The best shape of cluster for the Kondo–Hubbard model on the triangular lattice at n = 1

Spin-½ electrons move on an infinite two-dimensional lattice. Each site i also has a localized spin ½, labelled i′. The bond vectors, in the lattice basis, are (1,0), (0,1), (1,1). Each site has six bonds.

  H = −Σ_bonds t T_ij + Σ_sites [U d_i + J_K S_i·S_i′],

with T_ij = Σ_σ (c†_iσ c_jσ + h.c.), n_i = n_i↑ + n_i↓, d_i = n_i↑ n_i↓ and S_i the spin at i. Here t = 1, U = 3 and J_K = 6. There is n = 1 electron per site, and e is the ground-state energy per site.

Which of these clusters of four sites gives the highest lower bound on e? Sites are named by position, so 10 is the site at (1,0).
  (a) 00 01 10 12
  (b) 01 10 11 22
  (c) 00 01 02 11
  (d) 00 01 10 11

Bounds are rounded outwards (lower ones down, upper ones up), and a tiny safety margin can shift even round values. Gaps come from the printed numbers.

Averaging a ground state over the lattice's symmetries keeps its energy and gives equivalent terms equal means. So if a cluster operator h has the same total coefficient, for each type of term, as one cell of H − μ Σ n_i, then e − μ = ⟨h⟩, which is at least the lowest level λ of h over all sectors of particle number and Sᶻ. Each bound has its own best μ, and a cluster's means refer to a mixture of the lowest states of h with the right density. A cell has three bonds, so with the sites numbered as listed, equal weights are:
cluster | bonds | shape | weight of a bond | of a site
(a) | 12 13 24 | path | 1 | 1/4
(b) | 13 23 34 | star | 1 | 1/4
(c) | 12 14 23 24 | triangle, one dangling site | 3/4 | 1/4
(d) | 12 13 14 24 34 | two triangles | 3/5 | 1/4

Upper bounds come from trial states. Uncorrelated sites, filled at random so as to minimize just the on-site terms, have energy −4.5. A Fermi sea among frozen local spins (hardly any net spin) gives e ≤ −2.1248. Separate strips holding 11/15 of the bonds, in matrix-product states of bond dimension 120, give e ≤ −4.6846. A gap is the distance from a lower bound to −4.6846, relative to the energy −4.5 + 4.6846 = 0.1846 gained over the uncorrelated sites.

Each bound is at its best μ. N lists the particle numbers in one optimal mixture, with uncertified probabilities.
cluster | equal weights | optimized weights | gap | N | seconds
(a) | −5.6455 | −5.3543 | 363% | 4 | 0.2
(b) | −5.6195 | −5.0586 | 203% | 4 | 0.2
(c) | −5.3045 | −5.0533 | 200% | 3 (0.02), 4 (0.96), 5 (0.02) | 0.3
(d) | −5.1227 | −5.0267 | 185% | 4 | 0.2

Cluster (d) is best either way. Here a cluster with more bonds always gives the better optimized bound. Reweighting helps (b) most, by 0.5609.

The weights of (a), at μ = 1.33, round to
  h = −1.5 T_12 − 1.5(T_13 + T_24)/2 + 5.83(S_1·S_1′ + S_2·S_2′)/2 + 0.17(S_3·S_3′ + S_4·S_4′)/2 + 3.21(d_1 + d_2)/2 − 0.21(d_3 + d_4)/2 − 1.52(n_1 + n_2)/2 + 0.19(n_3 + n_4)/2.
With 0, 1, 2, … electrons the lowest levels are about 0.00, −4.18, −6.664, −6.682, −6.684, −6.60, −6.49, −3.93, 0.34. The proved minimum gives e ≥ −6.6843 + 1.33 = −5.3543.

The weights of (c), at μ = 1.61, round to
  h = −1.98(T_12 + T_24)/2 − 0.06 T_14 − 0.96 T_23 + 0.3(S_1·S_1′ + S_4·S_4′)/2 + 5.64 S_2·S_2′ + 0.06 S_3·S_3′ + 0.02(d_1 + d_4)/2 + 3.09 d_2 − 0.11 d_3 − 0.15(n_1 + n_4)/2 − 1.52 n_2 + 0.06 n_3.
The levels are about 0.00, −6.22, −6.52, −6.666, −6.663, −6.663, −6.58, −6.47, −0.22. The proved minimum gives e ≥ −6.6661 + 1.61 = −5.0561. A separate certificate, not shown, has less rounded coefficients, and its own minimum over all particle numbers gives −5.0533.

For (d), at μ = 1.41, h is the sum over rows of the coefficient times the average of the operators.
operators | equal share | mean at equal shares (uncertified) | optimized coefficient, rounded
T_ij, total −3:
  T_12, T_13, T_24, T_34 | 4/5 | 0.42 | −2.01
  T_14 | 1/5 | 0.42 | −0.99
S_i·S_i′, total 6:
  S_1·S_1′, S_4·S_4′ | 1/2 | −0.65 | 5.82
  S_2·S_2′, S_3·S_3′ | 1/2 | −0.68 | 0.18
d_i, total 3:
  d_1, d_4 | 1/2 | 0.06 | 3.23
  d_2, d_3 | 1/2 | 0.04 | −0.23
n_i, total −1.41:
  n_1, n_4 | 1/2 | 1.00 | −1.54
  n_2, n_3 | 1/2 | 1.00 | 0.13
The levels are about 0.00, −3.86, −6.418, −6.435, −6.437, −6.414, −6.34, −3.55, 0.18. The proved minimum gives e ≥ −6.4367 + 1.41 = −5.0267. Equal weights let ⟨S_1·S_1′⟩ exceed ⟨S_2·S_2′⟩ by 0.03, and the optimum brings both to about −0.68.

The gap 0.3421 of (d) splits among the terms of H by the difference of their uncertified means:
term | coefficient per site | mean in the bound | in the best trial state | part of the gap
T_ij | −3 | 0.363 | 0.124 | 0.717
S_i·S_i′ | 6 | −0.677 | −0.726 | −0.294
d_i | 3 | 0.042 | 0.015 | −0.081

Two shapes can share H, each adding its own λ. Pairing (d) with (a), (b) or (c) gains nothing at this precision.

Result: −5.0267 ≤ e ≤ −4.6846, a gap of 185%. The lower bound comes from cluster (d), as worked above.

With J_K and U set to zero, the optimized bounds become (a) −4.2427, (b) −3.4642, (c) −3.0001 and (d) −2.6833, so the lead is unchanged.